Cutting an acyclic C₁₃H₁₅ anion into fragments: lower bounds in the extended Hubbard model

The neutral parent is C₁₃H₁₅, with the SMILES [CH2]C(=C)C=CC(C=C)=CC=CC=C. Its 13 carbons, numbered in that order, have one π orbital each, and the 12 bonds are 1–2–3, 4–5–6–7–8, 9–10–11–12–13, 2–4 and 6–9. The Hamiltonian is H = −t Σ hᵢⱼ + U Σ nᵢ↑nᵢ↓ + V Σ (nᵢ − 1)(nⱼ − 1), where hᵢⱼ = Σσ (c†ᵢσ cⱼσ + h.c.) hops along a bond. Here t = 1, U = 4 and V = 1.5 on the bonds, so energies are in units of t.

We bound E₀, the lowest energy of this finite lattice model with 14 π electrons, using interacting pieces of at most five atoms.

Bounds are rounded outwards (lower ones down, upper ones up). Gaps and percentages come from the printed numbers.

From above, the best determinant found, with Sᶻ = 1, gives −4.858 and a matrix-product state of bond dimension 200 gives E₀ ≤ −6.068, with a hopping energy of −13.5. For a lower bound, put xᵢ = nᵢ − 1 and qᵢ = xᵢ²/2. Since Σxᵢ = 1, the on-site terms equal 4Σqᵢ + 2, and any multiple μ(Σxᵢ − 1) can be subtracted. If H is cut into pieces, E₀ is at least the sum of their lowest eigenvalues, each taken over all electron numbers N and spins S (Anderson's bound).

Start with the bonds. Each term is shared equally among those of the 12 pieces that contain it. Here μ = 2.4, which leaves a constant of 4.4. Like pieces share a row.

piece | how many | N, S | energy ≥
−h₁₂ + 4q₁ + (4/3)q₂ − 2.4x₁ − 0.8x₂ + 1.5x₁x₂ | 2 | 2, 0 | −1.8476
−h₂₄ + (4/3)q₂ + 2q₄ − 0.8x₂ − 1.2x₄ + 1.5x₂x₄ | 4 | 2, 0 | −1.9549
−h₄₅ + 2(q₄ + q₅) − 1.2(x₄ + x₅) + 1.5x₄x₅ | 4 | 2, 0 | −1.7656
−h₇₈ + 2q₇ + 4q₈ − 1.2x₇ − 2.4x₈ + 1.5x₇x₈ | 2 | 2, 0 | −1.5510

So E₀ ≥ 4.4 − 2×1.8476 − 4×1.9549 − 4×1.7656 − 2×1.5510 = −17.2792. The pieces' ground states disagree: ⟨q₇⟩ is 0.205 in {7, 8} but 0.249 in {6, 7} (the symmetry-averaged trial state has 0.162). Moving a little of a term to the piece where it contributes the higher energy raises the sum.

The next table tunes the shares, then adds a free-electron piece that spans the whole graph (its minimum is −Σ|one-electron levels|), and then lets overlapping pieces trade terms Sᵢ·Sⱼ, xᵢxⱼ and longer hops that cancel in the sum. Each entry has its own tuned μ. A piece that lies inside a larger one is dropped.

pieces | how many | atoms in each | equal | tuned | free piece | trades | gap/hopping energy | seconds
bonds | 12 | 2 | −17.28 | −16.67 | −10.33 | −10.33 | 32% | 2.2
stars (an atom and its neighbours) | 9 | 3–4 | −8.84 | −7.63 | −7.62 | −7.46 | 10% | 3.7
connected triples | 13 | 3 | −10.06 | −8.69 | −8.26 | −8.07 | 15% | 4.3
connected sets of four | 14 | 4 | −9.74 | −7.27 | −7.27 | −7.02 | 7.1% | 9.9
bonds with all their neighbours | 8 | 4–5 | −9.03 | −6.98 | −6.98 | −6.75 | 5.1% | 11

For the bonds with all their neighbours, the three steps remove 69%, 0% and 8% of the equal shares' gap.

Here is a whole certificate on the bonds with all their neighbours, with the shares from the column “tuned” rounded. Here μ = 1.15, which leaves a constant of 3.15. Three pieces are left with no terms. A piece's slack is its mean in the trial state less its bound.

piece | copies | N, S | energy ≥ | slack
−(h₁₂ + h₂₃ + h₂₄) − 0.45h₄₅ + 4(q₁ + q₂ + q₃) + 3.05q₄ + 0.9q₅ − 1.15(x₁ + x₂ + x₃) − 0.85x₄ − 0.5x₅ + 1.5(x₁x₂ + x₂x₃ + x₂x₄) + 0.8x₄x₅ | 1 | 6, 1 | −2.560 | 0.097
−0.55h₄₅ − 0.7h₅₆ − 0.15h₆₇ − 0.25h₆₉ + 0.95q₄ + 2.7q₅ + 1.45q₆ + 0.25q₇ + 0.3q₉ − 0.3x₄ − 0.55x₅ − 0.4x₆ − 0.05x₇ − 0.15x₉ + 0.7x₄x₅ + 0.85x₅x₆ + 0.35x₆x₇ + 0.4x₆x₉ | 1 | 6, 0 | −1.504 | 0.239
−0.3h₅₆ − 0.85h₆₇ − 0.35h₆₉ − h₇₈ + 0.4(q₅ + q₉) + 2.2q₆ + 3.75q₇ + 4q₈ − 0.1x₅ − 0.45x₆ − 1.1x₇ − 1.15x₈ − 0.15x₉ + 0.65x₅x₆ + 1.15x₆x₇ + 0.55x₆x₉ + 1.5x₇x₈ | 1 | 5, 1/2 | −2.159 | 0.178
−0.4h₆₉ − h₉,₁₀ − 0.65h₁₀,₁₁ + 0.35q₆ + 3.3(q₉ + q₁₀) + 0.85q₁₁ − 0.3(x₆ + x₁₁) − 0.85x₉ − 0.75x₁₀ + 0.55x₆x₉ + 1.5x₉x₁₀ + 0.75x₁₀x₁₁ | 1 | 5, 1/2 | −1.926 | 0.285
−0.35h₁₀,₁₁ − (h₁₁,₁₂ + h₁₂,₁₃) + 0.7q₁₀ + 3.15q₁₁ + 4(q₁₂ + q₁₃) − 0.4x₁₀ − 0.85x₁₁ − 1.15(x₁₂ + x₁₃) + 0.75x₁₀x₁₁ + 1.5(x₁₁x₁₂ + x₁₂x₁₃) | 1 | 5, 1/2 | −2.005 | 0.136

So E₀ ≥ 3.15 − 2.560 − 1.504 − 2.159 − 1.926 − 2.005 = −7.004. The slacks add up to 0.935, which is this certificate's gap up to rounding, and 30% of that lies in the piece on {6, 9, 10, 11}. The best entry in the table of all the cuts gives −6.75 ≤ E₀ ≤ −6.068.